# A lower bound from local energies: 6 electrons in 5 orbitals of isoxazole

Isoxazole (C₃H₃NO, SMILES c1cnoc1, with its heavy atoms numbered from the left). Bond lengths in Å: C1–C5 1.36; C1–H6 1.07. We keep 6 electrons in 5 atom-centred combinations of RHF/6-31G* orbitals, and freeze the other 30. They are 1 = sp(C1→H6), 2 = s(H6), 3 = p(O), 4 = p(C1), 5 = p(C5). Only the Coulomb integrals (pp|qq) and the larger exchange integrals (pq|pq) are kept, and the mean field of the others is included in h.

H = Σ h_pq E_pq + ½ Σ (pq|rs) (E_pq E_rs − δ_qr E_ps), where E_pq = a†_p↑ a_q↑ + a†_p↓ a_q↓. It is defined by these rounded integrals, in units of 10 millihartree, with h_pq = h_qp and (pq|rs) = (qp|rs) = (rs|pq). Any others are zero.
h11 = −241, h22 = −182, h33 = −220, h44 = −218, h55 = −194, h12 = −44, h34 = 4, h35 = −16, h45 = −16
(11|11) = 83, (11|22) = 51, (11|33) = 21, (11|44) = 58, (11|55) = 31, (22|22) = 82, (22|33) = 16, (22|44) = 36, (22|55) = 22, (33|33) = 77, (33|44) = 24, (33|55) = 34, (44|44) = 56, (44|55) = 32, (55|55) = 59
(14|14) = 6

Proved bounds are rounded outwards, and the gaps between them come from the printed numbers. Means, estimates and other approximate numbers below are rounded one at a time, so a list of them can miss its exact total in the last digit, and one that shows as zero may just be small. The bounds and gains that are used to compare choices come from unrounded coefficients, so a proof with rounded ones can differ from them. Choices that are combined are tuned again together, so their gains do not simply add.

The aim is to bound the lowest energy E with three up and three down electrons from below, using only a guess at the sizes of the ground state's amplitudes.

## A trial state

For an upper bound use a Gutzwiller state ψ. Start from the determinant with these molecular orbitals, given as unnormalized combinations of orbitals 1 to 5:
two electrons in each of (20, 17, 0, 0, 0), (0, 0, 20, −3, 4) and (0, 0, 0, 20, 13)
Expand it in occupations of the original orbitals, and multiply each term by g_p for every doubly occupied p, with g = (0.85, 0.85, 0.7, 0.55, 0.9).
Let z1 be the number of electrons in orbital 1 minus one, m1 its up electrons minus its down electrons, and so on. Summing exactly over the determinants of ψ gives, after rounding,
⟨z⟩ ≈ (0.14, −0.14, 0.84, 0.18, −0.02)
⟨z²⟩ ≈ (0.43, 0.43, 0.85, 0.37, 0.38)
The off-diagonal elements of h contribute −129.32 to its energy and the rest of H −757.91, both rounded up, so E ≤ −887.23.

## One square for each pair of determinants

Choose any positive number u_I for each determinant I. If H connects I and J by the element t, take the vector v = u_J |I⟩ ± u_I |J⟩, with the sign of t. The nonnegative operator |t| v v†/(u_I u_J) has that same element, and has |t| u_J/u_I and |t| u_I/u_J on its diagonal. Subtracting one of these for every such pair leaves a diagonal operator, with the values
e_I = H_II − Σ_J |H_IJ| u_J/u_I, summed over J ≠ I.
So E is at least the lowest of these local energies, which is Barta's inequality. The off-diagonal elements of H are the h_pq, for an electron that moves between p and q, and the exchange integrals (pq|pq), for two opposite spins that change places or a pair that moves. Measure the local energies from −784, the lowest H_II, and write a determinant by what each orbital holds.

Taking every u = 1 gives Gershgorin's bound.

The lowest local energies are those of these determinants, and of any with the same sum:
|↑↓2↑↓⟩: 0 − 2·44 − 3·16 − 4 = −140
|↑↓2↓↑⟩: 6 − 2·44 − 3·16 − 6 − 4 = −140
|↑↓220⟩: 21 − 2·44 − 4·16 = −131
So E ≥ −784 − 140 = −924. The mean local energy, weighted by u², is about −26.24.
That mean is the energy of u itself when the signs are ignored, so no choice of u can give a bound above it.

## Improving the guess

Raising u for a determinant raises its own local energy and lowers its neighbours'. So u should grow where the local energy is lowest. Take u to be a product of factors g^f, like a Jastrow factor, where each f is a simple function of the occupations. These are the families to try:
- each orbital's charge: z1, z2, z3, z4, z5
- Gutzwiller factors: z1², z2², z3², z4², z5²
- spins across the strong hops: m1 m2, m3 m5, m4 m5
- charges across the strong hops: z1 z2, z3 z5, z4 z5
- both ends of a strong hop charged: z1² z2², z3² z5², z4² z5²
- other pairs of charges: z1 z4, z1 z5, z2 z4, z2 z5, z3 z4
- other coupled spins: m1 m4, m3 m4
A family is promising if it accounts for much of the variation in the local energy. So each round shows the share of its variance, weighted by u², that a least-squares fit gains from the family. But the bound depends only on the lowest local energies, so a family helps only if it tells those determinants from their neighbours. The last column is the lowest local energy with that family added, when all the g are tuned to make it highest (computed, not proved). We take the best by that column, for up to four rounds. After each choice we tune the g with a preference for values near 1, round them, and then adjust them in steps of 0.01 to raise the bound. That preference, as well as the rounding, can leave the bound below the value in the table.

## Round 1

| family | share of the variance | lowest local energy |
| --- | --- | --- |
| each orbital's charge | 49% | −127.4 |
| Gutzwiller factors | 14% | −117.9 |
| spins across the strong hops | 20% | −122.1 |
| charges across the strong hops | 33% | −127.5 |
| both ends of a strong hop charged | 4% | −130.5 |
| other pairs of charges | 9% | −140.0 |
| other coupled spins | 0% | −133.6 |

Take Gutzwiller factors. Tuning, rounding and adjusting the g gives
u = 0.96^(z1²) · 0.96^(z2²) · 1.88^(z3²) · 0.99^(z4²) · 0.85^(z5²)

The lowest local energies are those of these determinants, and of any with the same sum, where the ratios are shown rounded:
|↑↓220⟩: 21 − 88·0.92160 − 32·1.18835 − 32·0.62578 ≈ −118.15
|↑↓↓↑2⟩: 32 − 88·0.9216 − 16·2.2118 − 16·1.1647 − 8·1.8612 ≈ −118.01
|↑↓↑↓2⟩: 38 − 88·0.9216 − 16·2.2118 − 16·1.1647 − 8·1.8612 − 6·1.0000 ≈ −118.01
So E ≥ −784 − 118.16 = −902.16. The mean local energy, weighted by u², is about −22.79.

## Round 2

| family | share of the variance | lowest local energy |
| --- | --- | --- |
| each orbital's charge | 55% | −109.5 |
| spins across the strong hops | 10% | −117.9 |
| charges across the strong hops | 43% | −113.2 |
| both ends of a strong hop charged | 4% | −117.9 |
| other pairs of charges | 10% | −113.6 |
| other coupled spins | 1% | −117.8 |

Take each orbital's charge. Tuning, rounding and adjusting the g gives
u = 0.94^(z1²) · 0.93^(z2²) · 0.84^(z3²) · 0.84^(z4²) · 0.92^(z5²) · 0.84^(z1) · 0.76^(z2) · 2.25^(z3) · 0.87^(z4) · 0.81^(z5)

The lowest local energies are those of these determinants, and of any with the same sum, where the ratios are shown rounded:
|↑↓2↑↓⟩: 0 − 44·0.966 − 44·0.791 − 16·0.830 − 16·0.720 − 16·0.394 − 4·0.387 ≈ −109.96
|↑↓↓↑2⟩: 32 − 44·0.96622 − 16·2.53623 − 44·0.79094 − 16·0.98068 − 4·1.82483 − 4·0.27283 ≈ −109.98
|↑↓↑↓2⟩: 38 − 44·0.96622 − 16·2.53623 − 44·0.79094 − 16·0.98068 − 4·1.82483 − 6·1.00000 − 4·0.27283 ≈ −109.98
So E ≥ −784 − 109.98 = −893.98. The mean local energy, weighted by u², is about −56.97.

## Round 3

| family | share of the variance | lowest local energy |
| --- | --- | --- |
| spins across the strong hops | 38% | −109.5 |
| charges across the strong hops | 60% | −107.8 |
| both ends of a strong hop charged | 16% | −109.5 |
| other pairs of charges | 61% | −105.1 |
| other coupled spins | 6% | −109.5 |

Take other pairs of charges. Tuning, rounding and adjusting the g gives
u = 0.92^(z1²) · 0.91^(z2²) · 0.9^(z3²) · 0.81^(z4²) · 0.87^(z5²) · 0.91^(z1) · 0.76^(z2) · 2.01^(z3) · 0.88^(z4) · 0.82^(z5) · 1.69^(z1 z4) · 1.34^(z1 z5) · 1.86^(z2 z4) · 1.39^(z2 z5) · 1.16^(z3 z4)

The lowest local energies are those of these determinants, and of any with the same sum, where the ratios are shown rounded:
|↑↓2↑↓⟩: 0 − 44·1.0024 − 44·0.6992 − 16·0.8773 − 16·0.5661 − 16·0.3944 − 4·0.3940 ≈ −105.85
|↑↓2↓↑⟩: 6 − 44·1.0024 − 44·0.6992 − 16·0.8773 − 16·0.5661 − 16·0.3944 − 6·1.0000 − 4·0.3940 ≈ −105.85
|↑↓↑↓2⟩: 38 − 44·0.96638 − 16·2.53574 − 44·0.72529 − 16·0.99916 − 6·1.00000 − 4·1.43543 − 4·0.27514 ≈ −105.83
So E ≥ −784 − 105.86 = −889.86. The mean local energy, weighted by u², is about −65.89.

## Round 4

| family | share of the variance | lowest local energy |
| --- | --- | --- |
| spins across the strong hops | 34% | −105.1 |
| charges across the strong hops | 0% | −105.1 |
| both ends of a strong hop charged | 1% | −105.1 |
| other coupled spins | 5% | −105.1 |

None of these beats the previous table's best by more than 2 millihartree, so stop.

## Where the slack is

The bound is about 2.63 below the upper bound. In ψ the squares account for 1.29 of that, and local energies above the lowest for 1.33. Rounding accounts for the remaining 0.01. A perfect u would give about −887.52 (computed, not proved), which is the lowest energy if every off-diagonal element of H is made negative. That is E itself, to these digits, so the fermions' signs cost nothing here.

## Result

So −889.86 ≤ E ≤ −887.23 is proved for this Hamiltonian. The window is 2.63 wide (about 26 millihartree). Diagonalizing in floating point gives E ≈ −887.52, which isn't part of the proof.

# The same method for 6 electrons in 5 orbitals of isoxazole with its C1–H6 bond stretched to 1.45 Å

Isoxazole (C₃H₃NO, SMILES c1cnoc1, with its heavy atoms numbered from the left), with its C1–H6 bond stretched from 1.07 to 1.45 Å. Bond lengths in Å: C1–C5 1.36. We keep 6 electrons in 5 atom-centred combinations of RHF/6-31G* orbitals, and freeze the other 30. They are 1 = sp(C1→H6), 2 = s(H6), 3 = p(O), 4 = p(C1), 5 = p(C5). Only the Coulomb integrals (pp|qq) and the larger exchange integrals (pq|pq) are kept, and the mean field of the others is included in h.

H = Σ h_pq E_pq + ½ Σ (pq|rs) (E_pq E_rs − δ_qr E_ps), where E_pq = a†_p↑ a_q↑ + a†_p↓ a_q↓. It is defined by these rounded integrals, in units of 10 millihartree, with h_pq = h_qp and (pq|rs) = (qp|rs) = (rs|pq). Any others are zero.
h11 = −229, h22 = −171, h33 = −218, h44 = −210, h55 = −192, h12 = −25, h34 = 4, h35 = −16, h45 = −16
(11|11) = 76, (11|22) = 42, (11|33) = 21, (11|44) = 55, (11|55) = 30, (22|22) = 73, (22|33) = 15, (22|44) = 30, (22|55) = 20, (33|33) = 77, (33|44) = 24, (33|55) = 34, (44|44) = 56, (44|55) = 32, (55|55) = 59
(14|14) = 5

The aim is to bound the lowest energy E with three up and three down electrons from below, using only a guess at the sizes of the ground state's amplitudes.

## A trial state

For an upper bound use a Gutzwiller state ψ. Start from the determinant with these molecular orbitals, given as unnormalized combinations of orbitals 1 to 5:
two electrons in each of (25, 22, 0, 0, 0), (0, 0, 50, −7, 11) and (0, 0, −1, 50, 32)
Expand it in occupations of the original orbitals, and multiply each term by g_p for every doubly occupied p, with g = (0.75, 0.75, 0.65, 0.55, 0.9).
Summing exactly over the determinants of ψ gives, after rounding,
⟨z⟩ ≈ (0.09, −0.09, 0.81, 0.19, 0.00)
⟨z²⟩ ≈ (0.37, 0.37, 0.81, 0.37, 0.38)
The off-diagonal elements of h contribute −91.998 to its energy and the rest of H −742.827, both rounded up, so E ≤ −834.82.

## One square for each pair of determinants

The off-diagonal elements of H are the h_pq, for an electron that moves between p and q, and the exchange integrals (pq|pq), for two opposite spins that change places or a pair that moves. Measure the local energies from −769, the lowest H_II, and write a determinant by what each orbital holds.

Taking every u = 1 gives Gershgorin's bound.

The lowest local energies are those of these determinants, and of any with the same sum:
|↑↓2↑↓⟩: 0 − 2·25 − 3·16 − 4 = −102
|↑↓2↓↑⟩: 5 − 2·25 − 3·16 − 5 − 4 = −102
|↑↓220⟩: 21 − 4·16 − 2·25 = −93
So E ≥ −769 − 102 = −871. The mean local energy, weighted by u², is about −10.28.

## Improving the guess

Take u to be a product of factors g^f, like a Jastrow factor, where each f is a simple function of the occupations. These are the families to try:
- each orbital's charge: z1, z2, z3, z4, z5
- Gutzwiller factors: z1², z2², z3², z4², z5²
- spins across the strong hops: m1 m2, m3 m5, m4 m5
- charges across the strong hops: z1 z2, z3 z5, z4 z5
- both ends of a strong hop charged: z1² z2², z3² z5², z4² z5²
- other pairs of charges: z1 z3, z1 z4, z1 z5, z2 z4, z3 z4
- other coupled spins: m1 m4, m3 m4
The last column is the lowest local energy with that family added, when all the g are tuned to make it highest (computed, not proved).

## Round 1

| family | share of the variance | lowest local energy |
| --- | --- | --- |
| each orbital's charge | 47% | −89.7 |
| Gutzwiller factors | 19% | −76.8 |
| spins across the strong hops | 17% | −80.9 |
| charges across the strong hops | 23% | −86.9 |
| both ends of a strong hop charged | 8% | −89.0 |
| other pairs of charges | 35% | −102.0 |
| other coupled spins | 0% | −95.6 |

Take Gutzwiller factors. Tuning, rounding and adjusting the g gives
u = 0.89^(z1²) · 0.89^(z2²) · 1.81^(z3²) · 0.85^(z5²)

The lowest local energies are those of these determinants, and of any with the same sum, where the ratios are shown rounded:
|↑↓220⟩: 21 − 50·0.7921 − 32·1.1765 − 32·0.6500 ≈ −77.05
|202↑↓⟩: 23 − 50·1.2625 − 32·0.8500 − 16·0.4696 − 4·0.5525 ≈ −77.05
|↑↓↑↓2⟩: 35 − 50·0.7921 − 16·2.1294 − 16·1.1765 − 8·1.8100 − 5·1.0000 ≈ −76.98
So E ≥ −769 − 77.06 = −846.06. The mean local energy, weighted by u², is about −8.74.

## Round 2

| family | share of the variance | lowest local energy |
| --- | --- | --- |
| each orbital's charge | 56% | −72.2 |
| spins across the strong hops | 8% | −76.8 |
| charges across the strong hops | 34% | −72.5 |
| both ends of a strong hop charged | 4% | −76.8 |
| other pairs of charges | 33% | −69.7 |
| other coupled spins | 1% | −76.8 |

Take other pairs of charges. Tuning, rounding and adjusting the g gives
u = 1.04^(z1²) · 0.71^(z2²) · 1.72^(z3²) · 0.89^(z4²) · 0.79^(z5²) · 1.15^(z1 z3) · 1.31^(z1 z4) · 1.09^(z1 z5) · 1.35^(z2 z4) · 1.28^(z3 z4)

The lowest local energies are those of these determinants, and of any with the same sum, where the ratios are shown rounded:
|↑↓2↑↓⟩: 0 − 25·0.85 − 25·0.64 − 16·0.90 − 16·0.55 − 16·0.46 − 4·0.52 ≈ −69.89
|↑↓2↓↑⟩: 5 − 25·0.85 − 25·0.64 − 16·0.90 − 16·0.55 − 16·0.46 − 5·1.00 − 4·0.52 ≈ −69.89
|02↑2↓⟩: 62 − 50·1.314 − 16·1.649 − 16·1.120 − 16·0.790 − 4·1.631 − 5·0.549 ≈ −69.91
So E ≥ −769 − 69.92 = −838.92. The mean local energy, weighted by u², is about −16.50.

## Round 3

| family | share of the variance | lowest local energy |
| --- | --- | --- |
| each orbital's charge | 40% | −67.6 |
| spins across the strong hops | 9% | −69.6 |
| charges across the strong hops | 35% | −68.0 |
| both ends of a strong hop charged | 5% | −69.4 |
| other coupled spins | 1% | −69.7 |

Take each orbital's charge. Tuning, rounding and adjusting the g gives
u = 0.96^(z1²) · 0.76^(z2²) · 0.9^(z4²) · 0.78^(z5²) · 1.29^(z1 z3) · 1.75^(z1 z4) · 1.24^(z1 z5) · 1.58^(z2 z4) · 1.45^(z3 z4) · 0.81^(z1) · 0.91^(z2) · 1.78^(z3) · 0.81^(z4) · 0.94^(z5)

The lowest local energies are those of these determinants, and of any with the same sum, where the ratios are shown rounded:
|↑↓2↑↓⟩: 0 − 25·0.838 − 25·0.635 − 16·0.877 − 16·0.562 − 16·0.412 − 4·0.410 ≈ −68.08
|↑↓2↓↑⟩: 5 − 25·0.838 − 25·0.635 − 16·0.877 − 16·0.562 − 16·0.412 − 5·1.000 − 4·0.410 ≈ −68.08
|20220⟩: 54 − 50·1.33636 − 32·1.27638 − 32·0.44883 ≈ −68.02
So E ≥ −769 − 68.09 = −837.09. The mean local energy, weighted by u², is about −40.23.

## Round 4

| family | share of the variance | lowest local energy |
| --- | --- | --- |
| spins across the strong hops | 29% | −67.6 |
| charges across the strong hops | 0% | −67.6 |
| both ends of a strong hop charged | 1% | −67.6 |
| other coupled spins | 4% | −67.6 |

None of these beats the previous table's best by more than 2 millihartree, so stop.

## Where the slack is

The bound is about 2.27 below the upper bound. In ψ the squares account for 1.33 of that, and local energies above the lowest for 0.94. A perfect u would give about −835.20 (computed, not proved), which is the lowest energy if every off-diagonal element of H is made negative. That is E itself, to these digits, so the fermions' signs cost nothing here.

## Result

So −837.09 ≤ E ≤ −834.82 is proved for this Hamiltonian. The window is 2.27 wide (about 23 millihartree). Diagonalizing in floating point gives E ≈ −835.20, which isn't part of the proof.

# The same method for 6 electrons in 5 orbitals of isoxazole with its C1–H6 bond stretched to 2.50 Å

Isoxazole (C₃H₃NO, SMILES c1cnoc1, with its heavy atoms numbered from the left), with its C1–H6 bond stretched from 1.07 to 2.50 Å. Bond lengths in Å: C1–C5 1.36. We keep 6 electrons in 5 atom-centred combinations of RHF/6-31G* orbitals, and freeze the other 30. They are 1 = sp(C1→H6), 2 = s(H6), 3 = p(O), 4 = p(C1), 5 = p(C5). Only the Coulomb integrals (pp|qq) and the larger exchange integrals (pq|pq) are kept, and the mean field of the others is included in h.

H = Σ h_pq E_pq + ½ Σ (pq|rs) (E_pq E_rs − δ_qr E_ps), where E_pq = a†_p↑ a_q↑ + a†_p↓ a_q↓. It is defined by these rounded integrals, in units of 10 millihartree, with h_pq = h_qp and (pq|rs) = (qp|rs) = (rs|pq). Any others are zero.
h11 = −206, h22 = −138, h33 = −216, h44 = −198, h55 = −187, h12 = −8, h34 = 4, h35 = −16, h45 = −16
(11|11) = 64, (11|22) = 26, (11|33) = 21, (11|44) = 51, (11|55) = 29, (22|22) = 62, (22|33) = 12, (22|44) = 21, (22|55) = 15, (33|33) = 77, (33|44) = 24, (33|55) = 34, (44|44) = 56, (44|55) = 32, (55|55) = 59
(14|14) = 4

The aim is to bound the lowest energy E with three up and three down electrons from below, using only a guess at the sizes of the ground state's amplitudes.

## A trial state

For an upper bound use a Gutzwiller state ψ. Start from the determinant with these molecular orbitals, given as unnormalized combinations of orbitals 1 to 5:
two electrons in each of (25, 23, 0, 0, 0), (0, 0, 50, −7, 11) and (0, 0, −1, 50, 31)
Expand it in occupations of the original orbitals, and multiply each term by g_p for every doubly occupied p, with g = (0.35, 0.4, 0.65, 0.55, 0.9).
Summing exactly over the determinants of ψ gives, after rounding,
⟨z⟩ ≈ (0.00, 0.00, 0.81, 0.21, −0.02)
⟨z²⟩ ≈ (0.12, 0.12, 0.81, 0.38, 0.38)
The off-diagonal elements of h contribute −54.74 to its energy and the rest of H −712.80, both rounded up, so E ≤ −767.54.

## One square for each pair of determinants

The off-diagonal elements of H are the h_pq, for an electron that moves between p and q, and the exchange integrals (pq|pq), for two opposite spins that change places or a pair that moves. Measure the local energies from −732, the lowest H_II, and write a determinant by what each orbital holds.

Taking every u = 1 gives Gershgorin's bound.

The lowest local energies are those of these determinants, and of any with the same sum:
|↑↓2↑↓⟩: 0 − 3·16 − 2·8 − 4 = −68
|↑↓2↓↑⟩: 4 − 3·16 − 2·8 − 2·4 = −68
|↑↓220⟩: 21 − 4·16 − 2·8 = −59
So E ≥ −732 − 68 = −800. The mean local energy, weighted by u², is about 5.64.

## Improving the guess

Take u to be a product of factors g^f, like a Jastrow factor, where each f is a simple function of the occupations. These are the families to try:
- each orbital's charge: z1, z2, z3, z4, z5
- Gutzwiller factors: z1², z2², z3², z4², z5²
- spins across the strong hops: m1 m2, m3 m5, m4 m5
- charges across the strong hops: z1 z2, z3 z5, z4 z5
- both ends of a strong hop charged: z1² z2², z3² z5², z4² z5²
- other pairs of charges: z1 z3, z1 z4, z1 z5, z2 z4, z3 z4
- other coupled spins: m1 m4, m3 m4
The last column is the lowest local energy with that family added, when all the g are tuned to make it highest (computed, not proved).

## Round 1

| family | share of the variance | lowest local energy |
| --- | --- | --- |
| each orbital's charge | 49% | −55.7 |
| Gutzwiller factors | 27% | −46.1 |
| spins across the strong hops | 11% | −49.5 |
| charges across the strong hops | 9% | −55.7 |
| both ends of a strong hop charged | 14% | −56.8 |
| other pairs of charges | 39% | −68.0 |
| other coupled spins | 0% | −61.4 |

Take Gutzwiller factors. Tuning, rounding and adjusting the g gives
u = 1.05^(z1²) · 0.45^(z2²) · 1.63^(z3²) · 0.98^(z4²) · 0.88^(z5²)

The lowest local energies are those of these determinants, and of any with the same sum, where the ratios are shown rounded:
|↑↓2↑↓⟩: 0 − 32·0.862 − 16·0.540 − 16·0.473 − 4·0.601 ≈ −46.20
|↑↓2↓↑⟩: 4 − 32·0.862 − 16·0.540 − 16·0.473 − 4·1.000 − 4·0.601 ≈ −46.20
|02220⟩: 51 − 32·1.160 − 16·2.116 − 32·0.697 − 4·1.000 ≈ −46.28
So E ≥ −732 − 46.28 = −778.28. The mean local energy, weighted by u², is about 0.29.

## Round 2

| family | share of the variance | lowest local energy |
| --- | --- | --- |
| each orbital's charge | 62% | −42.8 |
| spins across the strong hops | 5% | −45.3 |
| charges across the strong hops | 20% | −40.3 |
| both ends of a strong hop charged | 2% | −45.3 |
| other pairs of charges | 47% | −39.3 |
| other coupled spins | 0% | −45.4 |

Take other pairs of charges. Tuning, rounding and adjusting the g gives
u = 0.88^(z1²) · 0.48^(z2²) · 1.71^(z3²) · 0.89^(z4²) · 0.79^(z5²) · 1.07^(z1 z3) · 0.74^(z1 z4) · 1.02^(z1 z5) · 0.89^(z2 z4) · 1.29^(z3 z4)

The lowest local energies are those of these determinants, and of any with the same sum, where the ratios are shown rounded:
|↑↓2↑↓⟩: 0 − 16·0.9070 − 16·0.5450 − 16·0.4620 − 8·0.4520 − 8·0.3948 − 4·0.5205 ≈ −39.48
|↑↓2↓↑⟩: 4 − 16·0.9070 − 16·0.5450 − 16·0.4620 − 4·1.0000 − 8·0.4520 − 8·0.3948 − 4·0.5205 ≈ −39.48
|↑↓220⟩: 21 − 32·1.10254 − 32·0.57384 − 8·0.48428 − 8·0.36843 ≈ −39.47
So E ≥ −732 − 39.49 = −771.49. The mean local energy, weighted by u², is about −9.37.

## Round 3

| family | share of the variance | lowest local energy |
| --- | --- | --- |
| each orbital's charge | 40% | −37.0 |
| spins across the strong hops | 7% | −39.1 |
| charges across the strong hops | 32% | −37.6 |
| both ends of a strong hop charged | 2% | −38.9 |
| other coupled spins | 1% | −39.3 |

Take each orbital's charge. Tuning, rounding and adjusting the g gives
u = 0.7^(z1²) · 0.57^(z2²) · 1.06^(z3²) · 0.93^(z4²) · 0.74^(z5²) · 1.35^(z1 z3) · 1.26^(z1 z4) · 1.26^(z1 z5) · 1.19^(z2 z4) · 1.62^(z3 z4) · 0.86^(z1) · 1.07^(z2) · 1.57^(z3) · 0.73^(z4) · 0.94^(z5)

The lowest local energies are those of these determinants, and of any with the same sum, where the ratios are shown rounded:
|↑↓2↑↓⟩: 0 − 16·0.8658 − 16·0.5470 − 16·0.4180 − 8·0.4329 − 8·0.3677 − 4·0.4079 ≈ −37.33
|2↑20↓⟩: 5 − 16·1.001 − 16·0.632 − 8·0.795 − 8·0.713 − 4·1.038 ≈ −37.34
|↑↓220⟩: 21 − 32·1.155 − 32·0.471 − 8·0.438 − 8·0.364 ≈ −37.45
So E ≥ −732 − 37.45 = −769.45. The mean local energy, weighted by u², is about −21.86.

## Round 4

| family | share of the variance | lowest local energy |
| --- | --- | --- |
| spins across the strong hops | 27% | −37.0 |
| charges across the strong hops | 0% | −37.0 |
| both ends of a strong hop charged | 2% | −37.0 |
| other coupled spins | 4% | −37.0 |

None of these beats the previous table's best by more than 2 millihartree, so stop.

## Where the slack is

The bound is about 1.91 below the upper bound. In ψ the squares account for 1.30 of that, and local energies above the lowest for 0.60. Rounding accounts for the remaining 0.01. A perfect u would give about −767.88 (computed, not proved), which is the lowest energy if every off-diagonal element of H is made negative. The rest of the way to E is the price of ignoring the signs, which can't all be favourable around every loop of moves.

## Result

So −769.45 ≤ E ≤ −767.54 is proved for this Hamiltonian. The window is 1.91 wide (about 19 millihartree). Diagonalizing in floating point gives E ≈ −767.87, which isn't part of the proof.

# The same method for 5 electrons in 4 orbitals of the vinoxy radical

The vinoxy radical (C₂H₃O, SMILES [CH2]C=O, with its heavy atoms numbered from the left). It lies in the xy plane. Bond lengths in Å: C1–C2 1.41; C2–O 1.23. We keep 5 electrons in 4 atom-centred combinations of ROHF/6-31G orbitals of the doublet, and freeze the other 18. They are 1 = pz(C2), 2 = pz(O), 3 = p(O), 4 = pz(C1). Only the Coulomb integrals (pp|qq) and the larger exchange integrals (pq|pq) are kept, and the mean field of the others is included in h.

H = Σ h_pq E_pq + ½ Σ (pq|rs) (E_pq E_rs − δ_qr E_ps), where E_pq = a†_p↑ a_q↑ + a†_p↓ a_q↓. It is defined by these rounded integrals, in units of 10 millihartree, with h_pq = h_qp and (pq|rs) = (qp|rs) = (rs|pq). Any others are zero.
h11 = −181, h22 = −265, h33 = −264, h44 = −133, h12 = −17, h14 = −13, h24 = 2
(11|11) = 65, (11|22) = 36, (11|33) = 36, (11|44) = 32, (22|22) = 81, (22|33) = 70, (22|44) = 21, (33|33) = 76, (33|44) = 22, (44|44) = 58
(23|23) = 4

The aim is to bound the lowest energy E with three up and two down electrons from below, using only a guess at the sizes of the ground state's amplitudes.

## A trial state

For an upper bound use a Gutzwiller state ψ. Start from the determinant with these molecular orbitals, given as unnormalized combinations of orbitals 1 to 4:
two electrons in each of (10, 20, 0, 7) and (0, 0, 1, 0)
one up electron in (1, −2, 0, 4)
Expand it in occupations of the original orbitals, and multiply each term by g_p for every doubly occupied p, with g = (0.95, 0.4, 1, 0.4).
Summing exactly over the determinants of ψ gives, after rounding,
⟨z⟩ ≈ (−0.16, 0.24, 1.00, −0.07)
⟨z²⟩ ≈ (0.37, 0.32, 1.00, 0.14)
The off-diagonal elements of h contribute −37.87 to its energy and the rest of H −680.32, both rounded up, so E ≤ −718.19.

## One square for each pair of determinants

The off-diagonal elements of H are the h_pq, for an electron that moves between p and q, and the exchange integrals (pq|pq), for two opposite spins that change places or a pair that moves. Measure the local energies from −690, the lowest H_II, and write a determinant by what each orbital holds.

Taking every u = 1 gives Gershgorin's bound.

The lowest local energies are those of these determinants, and of any with the same sum:
|↓↑2↑⟩: 0 − 2·17 − 2·13 = −60
|↑↓2↑⟩: 0 − 2·17 − 2·2 = −38
|↑2↑↓⟩: 3 − 2·13 − 17 − 2 = −42
So E ≥ −690 − 60 = −750. The mean local energy, weighted by u², is about 7.33.

## Improving the guess

Take u to be a product of factors g^f, like a Jastrow factor, where each f is a simple function of the occupations. These are the families to try:
- each orbital's charge: z1, z2, z3, z4
- Gutzwiller factors: z1², z2², z3², z4²
- each orbital's spin: m1, m2, m3, m4
- spins across the strong hops: m1 m2, m1 m4
- charges across the strong hops: z1 z2, z1 z4
- both ends of a strong hop charged: z1² z2², z1² z4²
- other pairs of charges: z1 z3, z2 z3, z2 z4, z3 z4
- other coupled spins: m2 m3, m2 m4
The last column is the lowest local energy with that family added, when all the g are tuned to make it highest (computed, not proved).

## Round 1

| family | share of the variance | lowest local energy |
| --- | --- | --- |
| each orbital's charge | 71% | −60.0 |
| Gutzwiller factors | 31% | −45.7 |
| each orbital's spin | 2% | −49.5 |
| spins across the strong hops | 11% | −41.3 |
| charges across the strong hops | 37% | −50.4 |
| both ends of a strong hop charged | 12% | −50.4 |
| other pairs of charges | 46% | −60.0 |
| other coupled spins | 1% | −47.7 |

Take spins across the strong hops. Tuning, rounding and adjusting the g gives
u = 0.86^(m1 m2) · 0.8^(m1 m4)

The lowest local energies are those of these determinants, and of any with the same sum, where the ratios are shown rounded:
|↓↑2↑⟩: 0 − 60·0.688 ≈ −41.28
|↑↓2↑⟩: 0 − 38·1.075 ≈ −40.85
|022↑⟩: 14 − 17·1.4535 − 17·0.9302 − 15·1.0000 ≈ −41.52
So E ≥ −690 − 41.53 = −731.53. The mean local energy, weighted by u², is about 3.27.

## Round 2

| family | share of the variance | lowest local energy |
| --- | --- | --- |
| each orbital's charge | 66% | −34.9 |
| Gutzwiller factors | 18% | −37.9 |
| each orbital's spin | 5% | −39.0 |
| charges across the strong hops | 46% | −37.0 |
| both ends of a strong hop charged | 5% | −38.2 |
| other pairs of charges | 42% | −33.4 |
| other coupled spins | 2% | −41.3 |

Take other pairs of charges. Tuning, rounding and adjusting the g gives
u = 0.65^(m1 m2) · 0.75^(m1 m4) · 0.97^(z1 z3) · 1.37^(z2 z3) · 1.56^(z2 z4) · 1.13^(z3 z4)

The lowest local energies are those of these determinants, and of any with the same sum, where the ratios are shown rounded:
|↑↓2↑⟩: 0 − 17·1.2241 − 17·0.6136 − 2·0.6735 − 2·0.4582 ≈ −33.50
|↑2↑↓⟩: 3 − 13·1.1700 − 17·0.7500 − 13·0.4808 − 2·1.1538 ≈ −33.52
|022↑⟩: 14 − 17·1.45 − 17·0.82 − 13·0.55 − 2·0.82 ≈ −33.38
So E ≥ −690 − 33.52 = −723.52. The mean local energy, weighted by u², is about −4.87.

## Round 3

| family | share of the variance | lowest local energy |
| --- | --- | --- |
| each orbital's charge | 47% | −32.5 |
| Gutzwiller factors | 36% | −30.9 |
| each orbital's spin | 10% | −31.5 |
| charges across the strong hops | 7% | −31.9 |
| both ends of a strong hop charged | 5% | −32.1 |
| other coupled spins | 1% | −32.1 |

Take Gutzwiller factors. Tuning, rounding and adjusting the g gives
u = 0.63^(m1 m2) · 0.83^(m1 m4) · 0.95^(z1 z3) · 1.39^(z2 z3) · 1.43^(z2 z4) · 0.86^(z3 z4) · 1.04^(z2²) · 0.8^(z4²)

The lowest local energies are those of these determinants, and of any with the same sum, where the ratios are shown rounded:
|↑2↑↓⟩: 3 − 17·0.798 − 13·0.950 − 13·0.464 − 2·1.013 ≈ −30.97
|022↑⟩: 14 − 17·1.2568 − 17·0.8658 − 13·0.6180 − 2·0.4759 ≈ −31.07
|2↑20⟩: 28 − 13·2.164 − 17·1.064 − 13·0.859 − 2·0.804 ≈ −31.00
So E ≥ −690 − 31.07 = −721.07. The mean local energy, weighted by u², is about −4.94.

## Round 4

| family | share of the variance | lowest local energy |
| --- | --- | --- |
| each orbital's charge | 11% | −29.6 |
| each orbital's spin | 1% | −30.9 |
| charges across the strong hops | 11% | −29.6 |
| both ends of a strong hop charged | 1% | −29.6 |
| other coupled spins | 1% | −30.9 |

Take each orbital's charge. Tuning, rounding and adjusting the g gives
u = 0.62^(m1 m2) · 0.83^(m1 m4) · 1.13^(z1 z3) · 1.26^(z2 z3) · 1.33^(z2 z4) · 1.04^(z3 z4) · 1.16^(z1²) · 0.89^(z2²) · 0.67^(z4²) · 0.8^(z1) · 1.06^(z2) · 1.48^(z3) · 0.8^(z4)

The lowest local energies are those of these determinants, and of any with the same sum, where the ratios are shown rounded:
|↓↑2↑⟩: 0 − 17·0.7849 − 17·0.3596 − 13·0.4346 − 13·0.3681 ≈ −29.89
|↑↑2↓⟩: 0 − 13·1.130 − 13·0.958 − 2·0.964 − 2·0.374 ≈ −29.82
|↑2↑↓⟩: 3 − 17·0.8165 − 13·0.8580 − 13·0.4850 − 2·0.7606 ≈ −29.86
So E ≥ −690 − 29.9 = −719.9. The mean local energy, weighted by u², is about −21.86.

## Where the slack is

The bound is about 1.71 below the upper bound. In ψ the squares account for 1.46 of that, and local energies above the lowest for 0.24. Rounding accounts for the remaining 0.01. A perfect u would give about −719.53 (computed, not proved), which is the lowest energy if every off-diagonal element of H is made negative. The rest of the way to E is the price of ignoring the signs, which can't all be favourable around every loop of moves.

## Result

So −719.90 ≤ E ≤ −718.19 is proved for this Hamiltonian. The window is 1.71 wide (about 17 millihartree). Diagonalizing in floating point gives E ≈ −718.24, which isn't part of the proof.